Moment hierarchy for a compass-type model on an eight-coordinated tetragonal net, K = (0.4, 1)

Spins 1/2 with Pauli matrices σ = (X, Y, Z) sit on an infinite eight-coordinated tetragonal net. Its 3D cell has four sites (A1 to A4), and A2(1,0,0) is A2 shifted by (1,0,0) cells. Each cell's 16 bonds form two symmetry classes:
class 1, K₁ = 0.4: x-bonds A1–A2(1,0,0), A1–A4(0,1,0), A2–A3(0,1,0), A3–A4(−1,0,0); y-bonds A1–A2, A1–A4, A2–A3, A3–A4 (making sheets)
class 2, K₂ = 1: x-bonds A1–A2(1,0,1), A1–A4(0,1,−1), A2–A3(0,1,1), A3–A4(−1,0,1); y-bonds A1–A2(0,0,−1), A1–A4(0,0,1), A2–A3(0,0,−1), A3–A4(0,0,−1) (making separate nets)
H = Σ K σᵞᵢσᵞⱼ counts each bond once. Here γ is the bond's own axis. Bound the ground-state energy per site, e.

Bounds and proved ranges are rounded outwards (lower ends down, upper ends up). Gaps and percentages come from the printed numbers.

Let k₁, k₂ be the means of ⟨σᵞσᵞ⟩ over each class. Then e = 0.8 k₁ + 2k₂. A symmetry that permutes the bonds' axes permutes X, Y and Z with them, by a rotation that includes time reversal if the permutation is odd. Squares give a first bound. Products are symmetrized, so that anticommuting strings cancel, and a string outside H is bounded by ±1.
Call A1 site 0 and A2(1,0,0), A4(0,1,0), A2, A4, A2(1,0,1), A4(0,1,−1), A2(0,0,−1), A4(0,0,1) sites 1 to 8, with T₁ = X₀X₁+X₀X₂+Y₀Y₃+Y₀Y₄ and T₂ = X₀X₅+X₀X₆+Y₀Y₇+Y₀Y₈. For V = 3.9 + 0.4 T₁ + T₂,
  0 ≤ V² = 15.21 + 3.12 T₁ + 7.8 T₂ + 0.16 T₁² + 0.8 T₁T₂ + T₂².
On average T₁ = 4k₁, T₂ = 4k₂, T₁² ≤ 8, T₁T₂ ≤ 8 and T₂² ≤ 8, so 12.48 k₁ + 31.2 k₂ ≥ −30.89.
Multiplying by 5/78 gives e ≥ −1.9802.

Any state bounds e from above. These repeat a unit along the given cell vectors, perhaps with commuting or disjoint gates on top, so that interval arithmetic can evaluate them on the infinite lattice.
optimized unit | repeated by | e ≤
four unentangled spins | (1,0,0) (0,1,0) (0,0,1) | −1.4 + 10⁻⁶
four spins with 16 commuting gates exp(−iθSᶻSᶻ), one a bond, in local axes | (1,0,0) (0,1,0) (0,0,1) | −1.5012
one 16-site cluster | (1,0,0) (0,1,0) (0,0,4) | −1.4614
one 16-site cluster joined by four 4-site gates | (1,0,0) (0,1,0) (0,0,4) | −1.4950

The matrix ⟨P†Q⟩ over any list of operators is positive semidefinite in every state. A ground state averaged over symmetries keeps its energy, so entries can be equated under translations and 16 point operations, and many vanish or coincide by spin symmetries and time reversal. Optimizing over the remaining entries, or moments, is a semidefinite program, whose dual certificate is verified in interval arithmetic. The list is centred on A1, with 1 included, and reach is the sum of an operator's sites' distances from the centre, in bonds. For example, with A1, A2(1,0,0), A2, A2(1,0,1) as sites 0 to 3, the matrix's real part includes
P \ Q | X₀ | X₁ | X₃ | iZ₀Y₂
X₀ | 1 | k₁ | k₂ | k₁
X₁ | k₁ | 1 | ⟨X₁X₃⟩ | 0
X₃ | k₂ | ⟨X₁X₃⟩ | 1 | 0
iZ₀Y₂ | k₁ | 0 | 0 | 1

rung | operators added (how many) | moments | e ≥ | relative gap to −1.5012 | uncertified k₁, k₂ | seconds
1 | X, Y, Z to reach 1 (27); H's own bond strings to reach 1 (8) | 7 | −1.9800 | 32% | −0.71, −0.71 | <0.1
2 | X, Y, Z to reach 3 (357); H's own bond strings to reach 3 (64) | 238 | −1.9800 | 32% | −0.71, −0.71 | 0.1
3 | other Pauli strings on bonds to reach 3 (512) | 373 | −1.5908 | 6.0% | −0.53, −0.58 | 0.2
4 | products of spins two steps apart to reach 2 (522) | 1050 | −1.5659 | 4.3% | −0.52, −0.58 | 0.7
5 | three-spin products to reach 2 (756) | 1227 | −1.5656 | 4.3% | −0.52, −0.58 | 1
6 | H's own bond strings to reach 5 (248); other Pauli strings on bonds to reach 5 (1984); three-spin products to reach 3 (2268) | 3768 | −1.5531 | 3.5% | −0.51, −0.57 | 28
Three-spin products live on connected triples.

Starting from rung 5's −1.5656, each group of operators is either dropped or extended by one shell, and the extensions' gains were used to choose rung 6:
operators | e ≥ if dropped | next reach (how many) | moments | e ≥ if extended
X, Y, Z | −1.6077 | not run | – | –
H's own bond strings | −1.5656 | 5 (248) | 2855 | −1.5651
other Pauli strings on bonds | −1.5952 | 5 (1984) | 1794 | −1.5590
products of spins two steps apart | −1.5847 | not run | – | –
three-spin products | −1.5659 | 3 (2268) | 1573 | −1.5625
Dropping X, Y, Z costs most, 0.0421 or 65% of that rung's gap. Of the extensions that were run, that of other Pauli strings on bonds gains most, 0.0066 or 10% of that rung's gap.

Rung 6 raises the −1.9802 worked out above to −1.5531, with a separate certificate that isn't printed. So −1.5531 ≤ e ≤ −1.5012, which is 0.1012 to 0.1531 below the unentangled state's −1.4. Diagonalizing 16 sites with periods (1,1,0) (1,−1,0) (0,0,2) gives an uncertified −1.5611, which the lower bound rules out for the infinite lattice. Minimizing and maximizing a mean under rung 5 and e ≤ −1.5012 bounds it too.
symmetry-averaged mean | rung 6, uncertified | best trial state | proved range
k₁ | −0.515 | −0.499 | −0.576 to −0.379
k₂ | −0.571 | −0.551 | −0.599 to −0.520

At other values of K₁, rung 5 and a state with commuting gates, its repeating unit and angles chosen afresh for each row, give these bounds, beside the rung's uncertified means:
K₁ | e ≥ | e ≤ | relative gap | k₁ | k₂
−0.2 | −1.3659 | −1.3057 | 4.6% | 0.48 | −0.59
0 | −1.2132 | −1.1211 | 8.2% | 0.00 | −0.61
0.2 | −1.3659 | −1.3057 | 4.6% | −0.48 | −0.59
0.6 | −1.7757 | −1.7038 | 4.2% | −0.53 | −0.57
0.8 | −1.9917 | −1.9112 | 4.2% | −0.55 | −0.56
1.2 | −2.4346 | −2.3354 | 4.2% | −0.56 | −0.55